The saturation field of a spin-½ Heisenberg strip with three sites, two squares and seven pentagons per cell

Each cell n ∈ ℤ has spins aₙ, bₙ and cₙ of length ½ (ħ = 1), and

H = H₀ − h Sᶻ_total, with H₀ = Σₙ [aₙ·bₙ + 0.25 aₙ·cₙ + aₙ·bₙ₊₁ + bₙ·cₙ₊₁ + 0.75 cₙ·cₙ₊₁ + cₙ·aₙ₊₂].

Bracket h_sat, the least h at which the polarized state is a ground state.

Upper bounds are rounded up.

The polarized state has ⟨H₀⟩ = 4 × 1/4 + 0.25 × 1/4 + 0.75 × 1/4 = 1.25 per cell. A magnon (one spin lowered by a step) of momentum k costs an eigenvalue of h + T, where the Hermitian matrix T has

T_aa = −1.625, T_bb = −1.5, T_cc = −1.875 + 0.75 cos k, T_ab = 0.5 (1 + e^(ik)), T_ac = 0.125 + 0.5 e^(−2ik), T_bc = 0.5 e^(ik).

With u = cos k, det(h + T) = h³ + 0.75uh² − 5h² − 0.25u²h − (91/32)uh + (237/32)h + 2u⁴ + u³ − 1.875u² + (109/64)u − 181/64. This is h(h² − 4.25h + 4.3125) at k = 0 and h³ − 5.75h² + 10h − 173/32 at k = π. Over all k, the largest root in h occurs at k = π. Below it a magnon lowers the energy, so h_sat ≥ h₁ ≈ 3.05804.

For each spin let ν = ½ − Sᶻ and β = S⁺. Then, summing the quadratic form over sites, H = const + β†(h + T)β + V, with

V = Σₙ [ν(aₙ)ν(bₙ) + 0.25 ν(aₙ)ν(cₙ) + ν(aₙ)ν(bₙ₊₁) + ν(bₙ)ν(cₙ₊₁) + 0.75 ν(cₙ)ν(cₙ₊₁) + ν(cₙ)ν(aₙ₊₂)].

Every part is nonnegative at h₁, so h_sat = h₁ exactly.

For comparison, H is the sum of the translates of

K = (1/2) (a₂·b₂ + a₃·b₃) + (1/8) (a₂·c₂ + a₃·c₃) + a₂·b₃ + b₂·c₃ + (3/8) (c₁·c₂ + c₂·c₃) + c₁·a₃ − h[(1/2) (aᶻ₂ + aᶻ₃ + bᶻ₂ + bᶻ₃) + (1/3) (cᶻ₁ + cᶻ₂ + cᶻ₃)],

whose polarized state lies below all its states with 1, 2, 3 and 4 magnons beyond h ≈ 3.4364, 3.240, 2.866 and 2.159 respectively (no larger number needs more than the highest of these), so h_sat ≤ 3.437. Adding to K the best terms that cancel between translates gives 3.05805.

With coupling g on aₙ·bₙ + aₙ·bₙ₊₁ + bₙ·cₙ₊₁ + cₙ·aₙ₊₂, the cluster a₁…c₃ confirms each h₁ as h_sat to 0.00001:

g | h₁ | reached at
−1 | 0.7985 | k = π
0.25 | 1.9288 | k = π
0.5 | 2.2672 | k = π
1.5 | 4.1607 | k ≈ 0.257π
2 | 5.5121 | k ≈ 0.254π
3 | 8.2172 | k ≈ 0.251π